The ground-state spin of Cu₁₄ as a polyhedron of 6 triangles and 6 pentagons

All 14 sites are Cu²⁺ (s = 1/2). H = Σ J Sᵢ·Sⱼ over 24 bonds (model values, cm⁻¹):
J = 10 on the path 1–2–…–14, 1–13, 1–14, 2–8, 3–6, 4–6, 4–14, 5–11, 7–9, 7–10, 9–13, 12–14
Without diagonalizing, which total spin from 0 to 7 has the least energy E(S)? M is the total Sᶻ.

Bounds are rounded outwards (lower ones down, upper ones up) unless marked “about”. Differences and the percentage come from the printed bounds.

Lieb–Mattis fails on the loop 1–13–14–1, with its 3 antiferromagnetic bonds. A best collinear state turns 2, 4, 7, 11, 13 down and frustrates 1–14, 3–6, 5–6, 8–9, 9–10, 12–14, for an energy −60 + 2×15 = −30 and |M| = 2. Others tie with it at |M| = 0 and 1.

S(A) sums the spins on the sites A, and a ⊗ b → c gives the sizes of two spins and of their sum. In a coupled state Sᵢ acts as gᵢS(A) (projection theorem), with g = 1 at first. Joining A to B adds the energy K times the product S(A)·S(B), where K = Σ J gᵢgⱼ over the bonds between them:
  Align S(1,8) to 1: g = 1/2.
  Align S(3,5) to 1: g = 1/2.
  Align S(4,6) to 1: g = 1/2, inner bonds 10×0.25 = 2.5.
  Align S(9,14) to 1: g = 1/2.
  Align S(10,12) to 1: g = 1/2.
  S(9,14) with S₁₃, 1 ⊗ 1/2 → 1/2: product (0.75 − 2 − 0.75)/2 = −1, K = 2×10×(1/2) = 10, energy −10; g scales by (2 − 1)/0.75 = 4/3 and −1/3.
  S(10,12) with S₁₁, 1 ⊗ 1/2 → 1/2: product (0.75 − 2 − 0.75)/2 = −1, K = 2×10×(1/2) = 10, energy −10; g scales by (2 − 1)/0.75 = 4/3 and −1/3.
  S(1,8) with S₂, 1 ⊗ 1/2 → 1/2: product (0.75 − 2 − 0.75)/2 = −1, K = 2×10×(1/2) = 10, energy −10; g scales by (2 − 1)/0.75 = 4/3 and −1/3.
  S(1,2,8) with S(10,11,12), 1/2 ⊗ 1/2 → 1: product (2 − 0.75 − 0.75)/2 = 0.25, K = 0, energy 0; g scales by 1/2 and 1/2.
  S(1,2,8,10,11,12) with S(9,13,14), 1 ⊗ 1/2 → 1/2: product (0.75 − 2 − 0.75)/2 = −1, K = 2×10×(−1/3)×(1/3) + 4×10×(1/3)×(2/3) = 20/3, energy −20/3; g scales by (2 − 1)/0.75 = 4/3 and −1/3.
  S(3,5) with S(4,6), 1 ⊗ 1 → 0: product (0 − 2 − 2)/2 = −2, K = 4×10×(1/2)×(1/2) = 10, energy −20.
  S(1,2,8…14) with S₇, 1/2 ⊗ 1/2 → 0: product (0 − 0.75 − 0.75)/2 = −0.75, K = 2×10×(4/9) + 10×(−2/9) = 20/3, energy −5.
So min E ≤ 2.5 − 3×10 − 20/3 − 20 − 5 = −355/6, with S = 0. A matrix-product state certifies E(0) ≤ −66.675. Any sector with a lower bound above that is out.

Split H − 32.5M into solvable pieces, whose minima add up to a lower bound. M′ is a piece's own M:
  10 S₁·S₂ − 10M′ is least at 1/2 ⊗ 1/2 → 0: 10×(−0.75) − 10×0 = −7.5; likewise S₂·S₃, S₂·S₈, S₅·S₁₁, S₁₀·S₁₁ and S₁₁·S₁₂
  10 S₄·S₁₄ − 10M′ is least at 1/2 ⊗ 1/2 → 0: 10×(−0.75) − 10×0 = −7.5; likewise S₆·S₇ and S₉·S₁₃
  5 S₄·S(3,5) − 7.5M′ is least at 1/2 ⊗ 1 → 1/2: 5×(−1) − 7.5×(1/2) = −8.75; likewise S₆·S(3,5), S₇·S(8,10), S₉·S(8,10), S₁₃·S(1,12) and S₁₄·S(1,12)
  2.5 S(1,13,14)² − 7.5M′ is least at spin 1/2: 2.5×0.75 − 7.5×(1/2) = −1.875; likewise S(3,4,6)², S(4,5,6)², S(7,8,9)², S(7,9,10)² and S(12,13,14)²
Bonds in several pieces get their full J: 2×5 = 10 on 1–13, 4–6 (and bonds equivalent by symmetry). The pieces' fields total 10 + 3×7.5 = 32.5 on 1, 3…10, 12, 13, 14; 3×10 = 30 on 2, 11. The field missing on single spins costs at most 2×2.5×(1/2) = 2.5. Subtract the squares' s(s+1) terms, 33.75. The sum is −6×7.5 − 3×7.5 − 6×8.75 − 6×1.875 − 2.5 − 33.75 = −167.5, so at M = S, E(S) ≥ −167.5 + 32.5S. That reaches −66.675 at S ≈ 3.10, and excludes S ≥ 4.

A moment bound minimizes ⟨H⟩ requiring only ⟨O†O⟩ ≥ 0 for spin polynomials O of a given degree (at degree 3, scalars and vectors on connected sites), and that S² acts as S(S+1) in the moments used. Optimality adds two facts about a sector's lowest state: ⟨[H, Sᵢ·Sⱼ×Sₖ]⟩ = 0, and ⟨[O, [H, O]]⟩ ≥ 0 for O = Σ c Sᵢ·Sⱼ. Certified bounds on E(S) (costs are for S = 0), with a dash where one wasn't run:
S | multiplets | degree 1 (14 moments, <0.1 s) ≥ | degree 2 (306, 0.3 s) ≥ | + optimality (306, 0.7 s) ≥ | + degree 3 (1066, 3 s) ≥ | trial ≤
0 | 429 | −111.251 | −69.911 | −69.369 | −67.551 | −66.675
1 | 1001 | −111.499 | −67.194 | −66.516 | −64.888 | −62.814
2 | 1001 | −104.251 | −59.585 | – | – | –
3 | 637 | −92.251 | −45.531 | – | – | –
The spins not listed are already excluded.

Degree 1 removes none; degree 2 removes S = 2 and 3; optimality removes S = 1. E(0) is enclosed to 0.876 cm⁻¹ (1.3% of 66.675). So the ground state has S = 0. The lowest level of another spin lies between −64.888 + 66.675 = 1.787 and −62.814 + 67.551 = 4.737 cm⁻¹ higher. In H − hM, no higher spin crosses before h = 1.787 cm⁻¹, about 1.9 T at g = 2 (0.9337 cm⁻¹ per tesla).

Uncertified, symmetrized ⟨Sᵢ·Sⱼ⟩ at S = 0 in the last relaxation (trial state in brackets), for one bond of each symmetry class: −0.35 (−0.34) on 1–2, −0.31 (−0.30) on 1–13, −0.03 (−0.06) on 4–6, −0.30 (−0.29) on 4–14.